Bounds from the relative motion of a pair: 2 spin-polarized electrons in a 3D trap at coupling 10

In the 3D continuum and in oscillator units, 2 spin-polarized electrons have H = Σ (pᵢ² + rᵢ²)/2 + Σ 10/rᵢⱼ, with one pair. Bound the lowest energy E.

Final and intermediate bounds are rounded outwards (lower ones down, upper ones up), with their coefficients rounded in the safe direction. Gaps come from the printed bounds.

1. Hall and Post's identity. Σ pᵢ² = ((Σ pᵢ)² + Σ (pᵢ − pⱼ)²)/2, and the same holds for positions. So H is the centre of mass, at 3/2, plus h = −∇² + r²/4 + 10/r. The pair is odd in r.

2. The pair. If φu > 0 and Q = r(h − ε)(φu)/φ ≥ 0, then h ≥ ε at that angular momentum, by Barta's inequality. The polynomial u is the series solution of Q = 0, cut off and rounded down.
Odd pairs are lowest at ℓ = 1.
ε = 6.43, φ = r·exp(−0.165r²): Q = −ru″ − (4 − 0.66r²)u′ + (10 − 4.78r + 0.1411r³)u.
Then u = 1 + 2.5r gives Q ≥ 20.2r − 10.3r² + 0.141r³ + 0.352r⁴ ≥ r(r − 2.993)²(2.2480 + 0.352r), term by term.
ε = 6.58, φ = r·exp(−0.205r²): Q = −ru″ − (4 − 0.82r²)u′ + (10 − 4.53r + 0.0819r³)u.
Then u = 1 + 2.5r + 2.04r² gives Q ≥ 0.07r + 11.12r² − 5.814r³ + 0.2047r⁴ + 0.1670r⁵ ≥ r²(r − 3.023)²(1.2143 + 0.1670r), term by term.
ε = 6.670, φ = r·exp(−0.235r²): Q = −ru″ − (4 − 0.94r²)u′ + (10 − 4.32r + 0.0291r³)u.
Then u = 1 + 2.5r + 2.068r² + 0.6794r³ gives Q ≥ 0.0008r² + 1.7771r³ − 0.94635r⁴ + 0.060178r⁵ + 0.019770r⁶ ≥ r³(r − 3.11)²(0.1831 + 0.019770r), term by term.
The first polynomial gives E ≥ 3/2 + 6.43 = 7.93, and the last E ≥ 3/2 + 6.670 = 8.17.

3. A trial state. Fill the unit oscillator's orbitals, labelled by Cartesian quanta: (0,0,0) (1,0,0) for all spins parallel. The pair distribution follows from the form factors ⟨a|e^(ik·r)|b⟩, quoted without e^(−x/2), where x = k²/2. Each mode contributes the Laguerre polynomial Lₙ(y) on the diagonal, and the squared modulus (m!/n!)y^(n−m)[Lₘ^(n−m)(y)]² between m < n quanta, with y half the square of that component of k. The squared form factors between different orbitals average to x/3 for (0,0,0)(1,0,0).
Averaged over directions, the square of the diagonal form factors' sum is 4 − 4x/3 + x²/5.
Exchange removes the sum of all squared moduli, 2 + x²/5.
Halving the rest, Σ⟨e^(ik·rᵢⱼ)⟩ = (1 − 2x/3)e^(−x). By Fourier transformation, xʲe^(−x) adds to ⟨rˢ⟩ the Gaussian's value times (−s/2)(1 − s/2)…(j − 1 − s/2).
In Σ⟨1/rᵢⱼ⟩ the powers of x count as 1, 1/2 times √(2/π), which gives (1 − 1/3)·√(2/π) ≤ 0.53193.
No particle can lose a quantum, so the centre of mass is in its ground state, and the relative motion has the oscillator energy 1 + 3/2 = 5/2, half of it kinetic.

4. The upper bound. Stretching only the relative coordinates by t gives ⟨H⟩ ≤ 3/2 + 5/(4t²) + 5t²/4 + 5.3193/t. At t = 1.4, E ≤ 8.388.

Result: 8.17 ≤ E ≤ 8.388. Relative to the trial energy's rise above the free level, 8.388 − 4 = 4.388, the gaps are 10.4% (first polynomial) and 5.0% (last polynomial). The pair's numerical solution, which guided each ε, would raise 8.17 to 8.197 (uncertified).

Second case. 2 spin-polarized electrons have H = Σ (pᵢ² + rᵢ²)/2 + Σ 15/rᵢⱼ, with one pair.

1. Hall and Post's identity. Σ pᵢ² = ((Σ pᵢ)² + Σ (pᵢ − pⱼ)²)/2, and the same holds for positions. So H is the centre of mass, at 3/2, plus h = −∇² + r²/4 + 15/r. The pair is odd in r.

2. The pair.
Odd pairs are lowest at ℓ = 1.
ε = 7.9, φ = r·exp(−0.115r²): Q = −ru″ − (4 − 0.46r²)u′ + (15 − 6.75r + 0.1971r³)u.
Then u = 1 + 3.7r gives Q ≥ 0.2 + 48.7r − 23.3r² + 0.197r³ + 0.729r⁴ ≥ r(r − 3.176)²(4.8276 + 0.729r), term by term.
ε = 8.13, φ = r·exp(−0.18r²): Q = −ru″ − (4 − 0.72r²)u′ + (15 − 6.33r + 0.1204r³)u.
Then u = 1 + 3.75r + 4.99r² gives Q ≥ 0.02r + 53.81r² − 24.29r³ + 0.4515r⁴ + 0.6007r⁵ ≥ r²(r − 3.43)²(4.572 + 0.6007r), term by term.
ε = 8.22, φ = r·exp(−0.2r²): Q = −ru″ − (4 − 0.8r²)u′ + (15 − 6.22r + 0.09r³)u.
Then u = 1 + 3.75r + 5.00r² + 3.03r³ gives Q ≥ 0.03r + 0.135r² + 22.44r³ − 11.24r⁴ + 0.45r⁵ + 0.2727r⁶ ≥ r³(r − 3.198)²(2.1941 + 0.2727r), term by term.
ε = 8.30, φ = r·exp(−0.23r²): Q = −ru″ − (4 − 0.92r²)u′ + (15 − 6r + 0.0384r³)u.
Then u = 1 + 3.75r + 5.02r² + 3.12r³ + 0.926r⁴ gives Q ≥ 0.05r + 0.09r² + 0.0272r³ + 3.925r⁴ − 1.956r⁵ + 0.1198r⁶ + 0.03555r⁷ ≥ r⁴(r − 3.31)²(0.3551 + 0.03555r), term by term.
The first polynomial gives E ≥ 3/2 + 7.9 = 9.4, and the last E ≥ 3/2 + 8.30 = 9.8.

3. A trial state. As in the last case.

4. The upper bound. Stretching only the relative coordinates by t gives ⟨H⟩ ≤ 3/2 + 5/(4t²) + 5t²/4 + 7.9790/t. At t = 1.56, E ≤ 10.171.

Result: 9.8 ≤ E ≤ 10.171. Relative to the trial energy's rise above the free level, 10.171 − 4 = 6.171, the gaps are 12.5% (first polynomial) and 6.0% (last polynomial). The pair's numerical solution would raise 9.8 to 9.841 (uncertified).

Third case. 2 spin-polarized electrons have H = Σ (pᵢ² + rᵢ²)/2 + Σ 20/rᵢⱼ, with one pair.

1. Hall and Post's identity. Σ pᵢ² = ((Σ pᵢ)² + Σ (pᵢ − pⱼ)²)/2, and the same holds for positions. So H is the centre of mass, at 3/2, plus h = −∇² + r²/4 + 20/r. The pair is odd in r.

2. The pair.
Odd pairs are lowest at ℓ = 1.
ε = 9.4, φ = r·exp(−0.12r²): Q = −ru″ − (4 − 0.48r²)u′ + (20 − 8.2r + 0.1924r³)u.
Then u = 1 + 5r gives Q ≥ 91.8r − 38.6r² + 0.192r³ + 0.962r⁴ ≥ r(r − 3.592)²(7.1030 + 0.962r), term by term.
ε = 9.63, φ = r·exp(−0.185r²): Q = −ru″ − (4 − 0.74r²)u′ + (20 − 7.78r + 0.1131r³)u.
Then u = 1 + 5r + 9.2r² + 8.2r³ gives Q ≥ 0.22r + 1.2r² + 106r³ − 45.1r⁴ + 1.04r⁵ + 0.927r⁶ ≥ r³(r − 3.671)²(7.8460 + 0.927r), term by term.
ε = 9.74, φ = r·exp(−0.21r²): Q = −ru″ − (4 − 0.84r²)u′ + (20 − 7.64r + 0.0736r³)u.
Then u = 1 + 5r + 9.236r² + 8.373r³ + 4.017r⁴ gives Q ≥ 0.006r² + 0.01104r³ + 37.838r⁴ − 16.513r⁵ + 0.61625r⁶ + 0.29565r⁷ ≥ r⁴(r − 3.68)²(2.792 + 0.29565r), term by term.
ε = 9.816, φ = r·exp(−0.245r²): Q = −ru″ − (4 − 0.98r²)u′ + (20 − 7.366r + 0.0099r³)u.
Then u = 1 + 5r + 9.26r² + 8.51r³ + 4.29r⁴ + 1.20r⁵ + 0.172r⁶ gives Q ≥ 0.034r + 0.09r² + 0.03034r³ + 0.1842r⁴ + 0.02033r⁵ + 0.5650r⁶ − 0.2132r⁷ + 0.01188r⁸ + 0.001702r⁹ ≥ r⁶(r − 4.542)²(0.027340 + 0.001702r), term by term.
The first polynomial gives E ≥ 3/2 + 9.4 = 10.9, and the last E ≥ 3/2 + 9.816 = 11.316.

3. A trial state. As in the last case.

4. The upper bound. Stretching only the relative coordinates by t gives ⟨H⟩ ≤ 3/2 + 5/(4t²) + 5t²/4 + 10.639/t. At t = 1.7, E ≤ 11.804.

Result: 11.316 ≤ E ≤ 11.804. Relative to the trial energy's rise above the free level, 11.804 − 4 = 7.804, the gaps are 11.6% (first polynomial) and 6.3% (last polynomial). The pair's numerical solution would raise 11.316 to 11.331 (uncertified).